Contact forces on a line: energy bounds for AABBC with masses 1 : 2 : 2

Particles on a continuous line, at zero total momentum, have H = Σpᵢ²/2mᵢ − Σgᵢⱼ δ(xᵢ − xⱼ), with ħ = 1, masses m_A = 1, m_B = 2 and m_C = 2, and couplings g_AA = 0, g_AB = 1, g_AC = −1, g_BB = 1 and g_BC = 4. Like particles are bosons. Bound the bottom E of the spectrum of AABBC, and test its stability.

Bounds given as decimals are rounded outwards (lower ones down, upper ones up), and decimal values of ε down. Percentages come from the printed numbers.

Pairs. If the kinetic energy is shared out as Σaᵢⱼpᵢⱼ², with pᵢⱼ conjugate to xᵢ − xⱼ, each attractive pair contributes at least −g²/4a. With μ the reduced mass, the naive a = 1/(8μ) drops the pairs' overall motion, and Hall and Post's a = (mᵢ + mⱼ)/(2μΣm) does not. Their optimized version also mixes spectators' momenta into each pᵢⱼ (particles are numbered alphabetically). Percentages are gaps to the best upper bound, relative to its size.
The attractive pairs AB, BB and BC get a = (3/16, 1/8, 1/8) and E ≥ 4 × (−4/3) − 2 + 2 × (−32) = −214/3 (251%), or a = (9/32, 1/4, 1/4) and E ≥ 4 × (−8/9) − 1 + 2 × (−16) = −329/9 (80%). With p₁₃ = (p₁ − p₃)/2 − (353/910)p₂ − (111/260)p₄ − (201/455)p₅, p₃₄ = (p₃ − p₄)/2 and p₃₅ = (p₃ − p₅)/2 − (3/100)(p₁ + p₂) − (33/200)p₄, the shares can be a = (0.3165, 0.1216, 0.4201), rounded down, and E ≥ −24.26 (20%).

Orderings. Cut space into the orderings of the particles, and split each contact's g into shares y and y′ for the two orderings that meet there. In one ordering, give the particles numbers u that step up by y from left to right. Completing the squares |∂ᵢΨ + 2mᵢuᵢΨ|², with Σmu shifted to 0, absorbs those shares and leaves the energy ε = −2[Σmu² − (Σmu)²/Σm], so E ≥ min ε. One choice is y = g/2. Another is Barta's, 2mᵢuᵢ = −∂ᵢ ln ψ for ψ = exp(−Σκᵢⱼ|xᵢ − xⱼ|) with κ = μg, and then ε is ψ's local energy. Mirror images are counted together.
Here κ = 0 (AA), 2/3 (AB), −2/3 (AC), 1 (BB) and 4 (BC).
ordering | ε for y = g/2 | 2mu from ψ | its ε
AABBC | −83/4 | −2/3, −2/3, −11/3, −5/3, 20/3 | −281/18
AABCB | −203/4 | −2/3, −2/3, −11/3, −4/3, 19/3 | −257/18
AACBB | −17 | −2/3, −2/3, −28/3, 13/3, 19/3 | −665/18
ABABC | −25 | −2/3, −5, 2/3, −5/3, 20/3 | −37/2
ABACB | −13 | −2/3, −5, 2/3, −4/3, 19/3 | −103/6
ABBAC | −47/16 | −2/3, −5, −3, 2, 20/3 | −131/6
ABBCA | −327/16 | −2/3, −5, −3, 8, 2/3 | −449/18
ABCAB | −67/4 | −2/3, −5, 0, −2/3, 19/3 | −301/18
ABCBA | −57 | −2/3, −5, 0, 5, 2/3 | −233/18
ACABB | −7/4 | −2/3, −8, −2, 13/3, 19/3 | −593/18
ACBAB | −91/4 | −2/3, −8, 3, −2/3, 19/3 | −517/18
BAABC | −83/4 | −19/3, 2/3, 2/3, −5/3, 20/3 | −401/18
BAACB | −43/4 | −19/3, 2/3, 2/3, −4/3, 19/3 | −377/18
BABAC | −4 | −19/3, 2/3, −3, 2, 20/3 | −461/18
BACAB | −1 | −19/3, 2/3, 0, −2/3, 19/3 | −41/2
BBAAC | −2 | −19/3, −13/3, 2, 2, 20/3 | −179/6
Halving is limited by ABCBA, where u = (0, 1/2, 5/2, 9/2, 5) and E ≥ −2[157/2 − 20²/8] = −57 (181%). Barta's choice is limited by AACBB, and gives E ≥ −665/18 (82%).

Best shares. Maximizing min ε, with y + y′ ≥ g at each contact, is a convex problem, whose solution is rounded here. The last column compares its multipliers with the orderings' probabilities in the best one-term trial state, each rounded so that they add up to 1.
ordering | y | ε | probability
AABBC | 0, −0.551, 0.5, 2.427 | −20.66 | 0.130 / 0.132
AABCB | 0, −0.865, 1.53, 1.573 | −20.65 | 0.145 / 0.160
AACBB | 0, −1.436, 2.47, 0.5 | −20.66 | 0.137 / 0.106
ABABC | −0.69, 1.551, −0.79, 2.267 | −20.66 | 0.038 / 0.036
ABACB | −0.901, 1.865, −0.468, 1.733 | −20.65 | 0.042 / 0.044
ABBAC | −0.668, 0.5, 1.79, 0.49 | −20.65 | 0.024 / 0.026
ABBCA | −0.625, 0.5, 2.449, −1.49 | −20.66 | 0.227 / 0.226
ABCAB | −0.975, 1.71, −0.532, 1.959 | −20.65 | 0.044 / 0.043
ABCBA | −0.959, 1.551, 1.551, −0.959 | −20.65 | 0.123 / 0.153
ACABB | −1.216, 0.436, 1.859, 0.5 | −20.66 | 0.024 / 0.021
ACBAB | −1.384, 2.29, −0.859, 1.625 | −20.65 | 0.041 / 0.032
BAABC | 1.69, 0, −0.711, 2.139 | −20.66 | 0.007 / 0.005
BAACB | 1.901, 0, −0.607, 1.861 | −20.65 | 0.008 / 0.006
BABAC | 1.668, −0.881, 1.711, 0.384 | −20.67 | 0.004 / 0.004
BACAB | 1.975, −0.393, −0.393, 1.975 | −20.64 | 0.003 / 0.003
BBAAC | 0.5, 1.881, 0, 0.216 | −20.65 | 0.003 / 0.003
So E ≥ −20.67, and with six decimals in y, E ≥ −20.66 (1.8%, 0.1 s).

Upper bounds. The state exp(−Σ c × gap between neighbours) is continuous if each rate c depends only on the two groups that the gap separates, and an ordering then has weight Π1/c, as does its mirror image.
Barta's ψ has c = 2/3 (A|ABBC), 19/3 (B|AABC), 20/3 (C|AABB), 4/3 (AA|BBC), 17/3 (AB|ABC), 26/3 (AC|ABB), 32/3 (BB|AAC) and 5 (BC|AAB), and the weighted mean of its ε gives E ≤ −19.71. Rates (0.87, 6.2, 7.5, 1.7, 6.2, 8.4, 9.2, 6.1) give −20.19, and a sum of six such terms gives −20.30 (6.6 s).

Result. The same method bounds the fragments, whose energies are the break-up thresholds. For the whole cluster, −20.66 ≤ E ≤ −20.30. The thresholds obey E(ABBC) ≥ −20.17, E(BBC) + E(AA) ≥ −19.68, E(AAB) + E(BC) ≥ −8.69 and E(ABC) + E(AB) ≥ −8.35, and the rest are no lower than the last, so AABBC is stable by at least 0.13.